29 particles with the Gaussian core exp(−2r²) in a periodic 3D cell

29 identical classical particles lie in a periodic cell of volume 29, which is a cube. They and their images interact by v(r) = exp(−2r²). Enclose e₀, the least value of the energy per particle e.

Bounds are rounded outwards (lower ones down, upper ones up). Gaps come from the printed bounds.

The edges are 3.072, 3.072, 3.072, and the wave exp(2πik·x) with indices (n₁ n₂ n₃) has k² = q/9.439, where q = n₁² + n₂² + n₃². Take Ewald's split v = s + w with w = v and s = 0, as this Gaussian is wide, and let a hat denote the Fourier transform. Then e = b + ½ Σ s(r) + ½ Σ m ŵ(k). The first sum is over a particle's partners and images, averaged over particles, and the second over k ≠ 0, with m = |Σ exp(2πik·x)|²/841. The constant is b = [ŵ(0) − w(0)]/2 = 0.48435. Both sums are nonnegative, so e₀ ≥ 0.4843.

A Bravais lattice fits if its reciprocal basis has integer indices with determinant ±29. The best found are:
basis | q | first three r (partners) | ½ Σ m ŵ | e, at most
(1 0 3) (3 −1 0) (1 3 1) | 10, 10, 11 | 1.011 (2), 1.027 (2), 1.111 (2) | 0.0312 | 0.5156
(1 2 2) (3 1 −1) (2 −3 0) | 9, 11, 13 | 1.005 (2), 1.065 (2), 1.126 (2) | 0.0313 | 0.5157
(2 2 −1) (1 0 3) (1 −3 −1) | 9, 10, 11 | 0.999 (2), 1.005 (2), 1.091 (2) | 0.0367 | 0.5211
(2 −1 −2) (1 0 3) (1 3 −2) | 9, 10, 14 | 0.911 (2), 1.136 (2), 1.146 (2) | 0.0376 | 0.5220
The best of 304 numerical descents is lower by 0.0021. A particle's nearest partners average 0.55 at 0.94–0.95, 0.28 at 1.03, 5.52 at 1.05–1.12, 0.28 at 1.13, 1.24 at 1.15–1.18 and 3.86 at 1.20–1.29, and its verified energy gives e₀ ≤ 0.5135.

Following Delsarte and Yudin, move a function g(x) = Σ g_k cos(2πk·x)/29 from the first sum to the second. Both stay nonnegative if g lies below s summed over images and g_k ≥ −ŵ(k), and the bound rises by [g₀ − g(0)]/2. Linear programs find g, and Taylor bounds on boxes prove the inequality. Gaps are relative to the 0.0292 between b and the upper bound. Unused waves have g_k = 0, so their ½ Σ m ŵ is dropped, which is listed for the best trial on the same scale. The relaxed (dual) optimum can give an unused wave an impossible m ≤ −0.002, and the first with k² < 5.5 is named.
q up to | waves | lower bound | gap | dropped | violated | seconds
3 | 26 | no gain | – | 97% | – | 0.05
6 | 80 | no gain | – | 95% | – | 0.06
11 | 170 | 0.4921 | 73% | 24% | m(3 2 2) = −0.048 | 0.3
22 | 460 | 0.5072 | 22% | under 0.1% | m(4 2 2) = −0.12 | 0.5
34 | 846 | 0.5078 | 20% | under 0.1% | m(4 4 2) = −0.031 | 2.1
46 | 1356 | 0.5078 | 20% | under 0.1% | m(7 1 0) = −0.038 | 3.0
So 0.5078 ≤ e₀ ≤ 0.5135.

Some waves of the best certificate, with m averaged over those related by symmetry (uncertified; 0 means zero within the solvers' tolerance):
indices | number | q | k | ŵ | ŵ + g_k | m, relaxed | m, trial
(1 0 0) | 6 | 1 | 0.325 | 1.17 | 1.06 | 0 | 1×10⁻⁶
(1 1 0) | 12 | 2 | 0.460 | 0.692 | 0.606 | 0 | 7×10⁻⁵
(1 1 1) | 8 | 3 | 0.564 | 0.410 | 0.342 | 0 | 0.0003
(2 0 0) | 6 | 4 | 0.651 | 0.243 | 0.192 | 0 | 3×10⁻⁷
(2 1 0) | 24 | 5 | 0.728 | 0.144 | 0.103 | 0 | 0.00032
(2 1 1) | 24 | 6 | 0.797 | 0.0855 | 0.0534 | 0 | 2×10⁻⁵
(2 2 0) | 12 | 8 | 0.921 | 0.0300 | 0.0107 | 0 | 0.00035
(2 2 1) | 24 | 9 | 0.976 | 0.0178 | 0.00469 | 0 | 0.0028
(3 0 0) | 6 | 9 | 0.976 | 0.0178 | 0.00358 | 0 | 0.0023
(3 1 0) | 24 | 10 | 1.029 | 0.0106 | 0.00076 | 0 | 0.059
(3 1 1) | 24 | 11 | 1.080 | 0.00626 | 0 | 0.18 | 0.17
(2 2 2) | 8 | 12 | 1.128 | 0.00371 | 0 | 0.25 | 0.26
(3 2 0) | 24 | 13 | 1.174 | 0.00220 | 0 | 0.16 | 0.071
(3 2 1) | 48 | 14 | 1.218 | 0.00130 | 0 | 0.049 | 0.039
(4 0 0) | 6 | 16 | 1.302 | 0.000459 | 0 | 0.18 | 0.028
(4 2 1) | 48 | 21 | 1.492 | 3.36×10⁻⁵ | 0.00060 | 0 | 0.061
Over all waves, and from unrounded values, the trial's ½ Σ (ŵ + g_k) m is 58% of the gap, with 16% from (4 2 1), and its pairs' s − g is the rest.

The infinite bcc crystal has e = 0.5079. That lies within the enclosure, so no frustration is proved.